Grand potential of free fermions on the square-kagome lattice at T = 1/2

The infinite square-kagome lattice has sites A to F in each cell (r₁,r₂). The bonds are A–B, A–C, A–D, A–F(0,−1), B–C(1,0), B–E, B–F(0,−1), C–D, C–E(−1,0), D–E, D–F, E–F and their translates, where a bare letter means cell 0. Spinless fermions hop with the one-particle matrix h, whose elements are −1 on every bond, with site energies 0 on A, B, D, E and 2 on C, F measured from the chemical potential. With Boltzmann's constant 1, bound W = 1/3 − T ln 2 − Ω, where Ω is the grand potential per site.

Bounds are rounded outwards (lower ones down, upper ones up), and the gaps between them come from the printed numbers.

Over h's eigenvalues ε, Ω = ⟨ε⟩/2 − T⟨ln 2cosh(ε/2T)⟩. So W is the mean of g(x) = (1/2) ln cosh(√x) over the spectrum of x = h². As a sum of T ln(1 + x/ν²) over Matsubara frequencies ν, g has derivatives of alternating sign. The absolute entries of h map the site weights (2, 2, 3, 2, 2, 3) to (10, 10, 14, 10, 10, 14), at most 5 times as much, so x ≤ 25.

Summing the squares in a row of hᵏ gives the diagonal of h²ᵏ.
At A, B, D and E, h²: 4×1² = 4; h⁴: 4² + 2² + 10×1² = 30; h⁶: 2×9² + 2×6² + 4² + 14×1² = 264; h⁸: 30² + 3×14² + 2×12² + 4×11² + 2×10² + 11×2² + 18×1² = 2522.
At C and F, h²: 2² + 4×1² = 8; h⁴: 8² + 12×1² = 76; h⁶: 20² + 4×9² + 6×2² + 12×1² = 760; h⁸: 76² + 4×16² + 4×12² + 4×10² + 8×2² + 20×1² = 7828.

For k = 0, 1, …, the moments mₖ = ⟨xᵏ⟩ begin 1, 16/3, 136/3, 1288/3, 12872/3, 44272, 1399360/3, 14962768/3. The means of (25 − x)xᵏ begin 59/3, 88, 704, 19328/3, 188984/3, 1921040/3.

A Gauss, Radau or Lobatto rule replaces the spectrum by a few weighted nodes with the same moments up to order K, fixing none, one or both ends of x's range as nodes. The others are the roots of a polynomial that is orthogonal under the weight which vanishes at those ends. The rule integrates a Hermite interpolant of g, whose remainder has one sign, so rules with a node at 0 give lower bounds and the others upper bounds.
K = 1: Lobatto gives (59/75) g(0) + (16/75) g(25), so W ≥ 0.459.
   Gauss gives g(16/3), so W ≤ 0.814.
K = 2: Radau gives (19/51) g(0) + (32/51) g(17/2), so W ≥ 0.698.
   Radau gives 0.9582 g(264/59) + (152/3633) g(25) ≈ 0.6883 + 0.0901, so W ≤ 0.779.
K = 3: Lobatto gives (26/75) g(0) + (11/17) g(8) + (8/1275) g(25) ≈ 0 + 0.6920 + 0.0135, so W ≥ 0.705.
   Gauss, from the roots of 19x² − 211x + 264, gives 0.52664 g(1.4372) + 0.47336 g(9.6681) ≈ 0.1561 + 0.5723, so W ≤ 0.729.
K = 4: Radau, from the roots of 33x² − 481x + 1432, gives (136/537) g(0) + 0.39082 g(4.1703) + 0.355917 g(10.4054) ≈ 0 + 0.26687 + 0.45098, so W ≥ 0.7178.
   Radau, from the roots of 429x² − 4553x + 5016, gives 0.4989 g(1.249) + 0.5000 g(9.364) + 0.001138 g(25) ≈ 0.1312 + 0.5923 + 0.0025, so W ≤ 0.7260.
K = 5: Lobatto, from the roots of 10032x² − 141735x + 399416, gives 0.24486 g(0) + 0.37810 g(3.888) + 0.37689 g(10.24) + 0.00015317 g(25) ≈ 0 + 0.2454 + 0.4727 + 0.0003, so W ≥ 0.7184.
   Gauss, from the roots of 1088x³ − 18443x² + 75915x − 35912, gives 0.3576 g(0.5422) + 0.34695 g(5.6675) + 0.295401 g(10.7416) ≈ 0.04464 + 0.29422 + 0.38191, so W ≤ 0.7208.
K = 6: Radau, from the roots of 4489x³ − 90886x² + 528819x − 790039, gives 0.2058 g(0) + 0.2565336 g(2.299586) + 0.2892902 g(6.976211) + 0.248415 g(10.9706) ≈ 0 + 0.111636 + 0.282517 + 0.325470, so W ≥ 0.71962.
   Radau, from the roots of 7335088x³ − 121262512x² + 479151573x − 206138488, gives 0.345733 g(0.48892) + 0.343212 g(5.4015) + 0.311029 g(10.6414) + 2.57039×10⁻⁵ g(25) ≈ 0.03921 + 0.28152 + 0.39974 + 0.00006, so W ≤ 0.72053.

Gaps are relative to the last row's midpoint, W ≈ 0.720, and some odd K are skipped.
K | W ≥ | W ≤ | gap/W
6 | 0.71962 | 0.72053 | 0.13%
7 | 0.71970 | 0.72004 | 0.047%
8 | 0.71989 | 0.72002 | 0.018%
10 | 0.719926 | 0.719946 | 0.0028%
12 | 0.7199301 | 0.7199322 | 0.00029%
14 | 0.71993090 | 0.71993116 | 3.6×10⁻⁵%
These rules and 20 exact moments took 0.3 s. The high-temperature series begins 4/3 − 17/9 + 644/135 − 27353/1890 ≈ −10.26, with growing terms. Over a range of T, K = 8 gives:
T | W ≥ | W ≤
2 | 0.307745 | 0.307746
1 | 0.517142 | 0.517143
1/2 | 0.71989 | 0.72002
1/4 | 0.8529 | 0.8555
1/8 | 0.9245 | 0.9345

Now reverse the hopping's sign on the B–F(0,−1) and D–F bonds.
At A, B, D and E, h²: 4×1² = 4; h⁴: 4² + 3² + 2² + 9×1² = 38; h⁶: 13² + 10² + 9² + 6² + 3×4² + 3² + 13×1² = 456.
At C, h²: 2² + 4×1² = 8; h⁴: 8² + 12×1² = 76; h⁶: 20² + 4×9² + 4×4² + 2×2² + 12×1² = 808.
At F, h²: 2² + 4×1² = 8; h⁴: 8² + 4×3² + 8×1² = 108; h⁶: 28² + 4×13² + 4×4² + 4×3² + 2×2² + 8×1² = 1576.
The moments become 1, 16/3, 56, 2104/3, 9624, 417056/3, …, first differing at m₂. With the same K for both models, it takes K = 3 to prove that this raises Ω, by W ≤ 0.701 against the old bound, W ≥ 0.705.